⁹¹Rh in the p1/2–g9/2 shell model with a contact force

⁹¹Rh is modelled as seven protons and eight neutrons outside an inert ⁷⁶Sr core, in the finite basis of the orbits 1p1/2 and 0g9/2 at ε = 0 and 0.9 MeV. They interact only through the contact force −C b³ δ(r₁ − r₂), for oscillator orbitals of length b, with C = 80 MeV. Bound the ground-state energy E, the lowest of 23,436 levels.

Bounds are rounded outwards (lower ones down, upper ones up). Gaps come from the printed numbers.

Diagonal elements of the interaction V, in MeV:
p1/2–p1/2, J = 0, 1: −1.44, −1.44
p1/2–g9/2, J = 4, 5: −1.02, −0.56 (T = 0) and 0, −0.46 (T = 1)
g9/2–g9/2, J = 0…9: −3.83, −1.97, −0.93, −0.86, −0.48, −0.70, −0.29, −0.76, −0.15, −1.39
Between J = 0 pairs in p1/2, g9/2, V ≈ [−1.44, −1.14; −1.14, −3.83].

Average over all determinants of protons (p1/2)² (g9/2)⁵, neutrons (p1/2)² (g9/2)⁶. Pair counts times means of the unrounded V, isospin 0 then 1, are 3·(−1.441) + 3·(−1.441) for p1/2–p1/2, 11·(−0.764) + 33·(−0.255) for p1/2–g9/2 and 16.5·(−1.044) + 38.5·(−0.425) for g9/2–g9/2. With Σε = 9.9, this centroid gives E ≤ −49.15.

H is the sum over 105 pairs of V + (ε₁ + ε₂)/14, whose lowest eigenvalues, with their (J, T), are at least −4.175 (0⁺, 1), −2.270 (1⁺, 0), −1.261 (9⁺, 0) and −1.015 (1⁺, 0). So E ≥ 105·(−4.175) ≥ −438.38. By Sasaki's bound one pair state holds at most (15 − 1)/2 = 7 pairs, so filling the multiplets gives E ≥ 21·(−4.175) + 21·(−2.270) + 63·(−1.261) ≥ −214.79.

Minimizing ⟨H⟩ over two-body density matrices that obey necessary conditions gives a lower bound. Coupled to good angular momentum, the matrix has 18 entries, with ⟨T²⟩ ≥ 3/4. D, Q and G require ⟨O†O⟩ ≥ 0 for O = aa, a†a† and a†a, and T1 and T2 require ⟨O†O + OO†⟩ ≥ 0 for a†a†a† and a†a†a, in blocks labelled by the rank, parity and isospin of O. Where a row's optimum clearly violates a block not yet imposed, one is named.
conditions | blocks, largest size | E ≥ | gap | violated eigenvalue | time
D | 14, 2 | −438.28 | 3198% | G(1⁺, 0): −8.3 | 9 ms
DQ | 28, 2 | −181.46 | 1021% | G(1⁺, 0): −2.7 | 20 ms
DG | 38, 2 | −66.97 | 51% | Q(6⁺, 1): −0.074 | 20 ms
DQG | 52, 2 | −66.51 | 47% | T2(5/2⁺, 1/2): −0.22 | 30 ms
+T1 | 93, 5 | −66.48 | 47% | T2(5/2⁺, 1/2): −0.20 | 70 ms
+T2 | 140, 16 | −63.41 | 21% | – | 0.2 s
From above, Hartree–Fock (0.1 s) gives −55.28 and diagonalization in the better parity sector (11,736 states, 1 s) gives −60.95. So −63.41 ≤ E ≤ −60.95 MeV, with the lower bound from the +T2 row, whose own certificate isn't printed. Gaps to that upper bound are shares of 11.80 MeV, the trial state's gain below the centroid.

In the trial state, the DQG certificate's squares make up its gap of 5.56 MeV (G 79%, Q 21%). Of its 24 G blocks, these matter most. Listed, from unrounded values, are the lowest eigenvalue at the DQ optimum, the MeV lost if the block is dropped, its squares' value in the trial state, and the main transitions in its leading square.
block | eigenvalue | loss | value | transitions
(1⁺, 0) | −2.71 | 3.8 | 0.67 | 92% g9/2→g9/2, 8% p1/2→p1/2
(1⁺, 1) | −0.64 | 3.8 | 1.65 | 83% g9/2→g9/2, 17% p1/2→p1/2
(5⁻, 0) | −2.45 | 2.5 | 1.46 | 66% g9/2→p1/2, 34% p1/2→g9/2
(3⁺, 0) | −2.71 | 2.2 | 0.05 | 100% g9/2→g9/2
(5⁺, 0) | −2.71 | 2.1 | 0.11 | 100% g9/2→g9/2
(7⁺, 0) | −2.71 | 1.7 | 0.19 | 100% g9/2→g9/2
(0⁺, 1) | 1.16 | 0.52 | 0.27 | 55% g9/2→g9/2, 45% p1/2→p1/2
(9⁺, 0) | −2.71 | 0.028 | 0.01 | 100% g9/2→g9/2

The orbits' occupations (uncertified), and the number of pairs in the fullest J = 0 isotriplet, with I the total spin:
optimum | p1/2 | g9/2 | pairs | ⟨I²⟩
DQ | 2.73 | 12.27 | 36.74 | −1346.1
DQG | 3.03 | 11.97 | 4.43 | 0.0
+T1 | 2.78 | 12.22 | 4.49 | 0.0
+T2 | 3.12 | 11.88 | 4.33 | 0.9
Hartree–Fock | 4.00 | 11.00 | 3.00 | 39.6
diagonalization | 2.54 | 12.46 | 4.08 | 0.8

Neighbouring nuclei, with the same H, have these two lower bounds and upper bound:
nucleus | DQG | +T2, proton number fixed exactly | E ≤
⁸⁹Rh | −54.59 | −50.71 | −48.41
⁹⁰Rh | −60.97 | −57.34 | −55.81
⁹¹Rh | −66.51 | −63.25 | −60.95
⁹²Rh | −72.07 | −69.11 | −66.14
⁹³Rh | −77.62 | −74.90 | −72.71
For ⁹¹Rh itself, fixing the proton number sharpens the result to E ≥ −63.25 MeV. Removing a neutron from ⁹¹Rh changes E by 3.61 to 7.44 MeV. E(⁹⁰Rh) + E(⁹²Rh) − 2E(⁹¹Rh) is between −4.55 and 4.55, which leaves its sign open.